Onsager's bound for 21 ions in a round harmonic trap

21 classical point ions move in three dimensions: 6 of kind A (charge q = 1, stiffness s = 1) and 15 of kind B (charge q = 1, stiffness s = 3). A pair at distance r has the energy qq′/r, and the trap gives each particle qsρ²/2, where ρ is its distance from the centre. Enclose the lowest energy E₀.

Bounds are rounded outwards (lower ones down, upper ones up). Percentage gaps come from the printed bounds.

Onsager's idea is to smear each charge over a ball of radius a. By Newton's theorem that can only lower the repulsions, and it adds the self-energy 3q²/(5a). The result is a charged fluid, whose energy is convex in its density, so it can't lie below the fluid's equilibrium.

The fluid. A layer that encloses the charge y balances at ρ³ = y/s, and adds (3/2)(sy²)^(1/3) per unit charge, whose integral is 0.9(sy⁵)^(1/3). Stiffer kinds lie inside, with empty gaps between them.
kind | y | ρ | energy
B | 0 to 15 | 0 to 1.71 | 118.42
A | 15 to 21 | 2.466 to 2.759 | 61.75
The total is 180.17.

Smearing also raises a particle's trap energy by (3/10)qsa². The two costs are least at a³ = q/s, when the ball has the fluid's density, and then total 0.9q²/a. The table uses the unrounded a.
kind | a | cost each | cost in all
A | 1 | 0.9 | 5.40
B | 0.6934 | 1.29802 | 19.47
Subtracting 24.87 gives E₀ ≥ 155.30.

The best of 300 numerical descents gives 155.30 ≤ E₀ ≤ 158.02. Its particles lie at these ρ:
kind | fluid | crystal | 2a | median distance to the nearest particle of any kind
A | 2.47–2.76 | 6 at 2.52–2.53 | 2.00 | 1.65
B | 0.00–1.71 | 1 at 0.00, 14 at 1.22–1.28 | 1.39 | 1.13

Overlapping balls account for 1.3% of the gap (uncertified, from unrounded values): 4 AB pairs within 1.69, the closest at 1.65 (under 0.1%) and 44 BB pairs within 1.39, the closest at 1.13 (1.3%). The rest is the smeared crystal's energy above the fluid's. Relative to the correlation energy, 22.15, by which the crystal undercuts the 180.17 of the fluid, the gap is 12%. Other shapes, each at its best size, do no better:
smearing | lower bound | gap
hollow spheres | 154.06 | 18%
Gaussian clouds | 154.45 | 16%
balls of one radius, 0.744 | 154.76 | 15%

By the virial theorem the trap holds a third of E₀, so in any ground state its energy is between 51.76 and 52.68.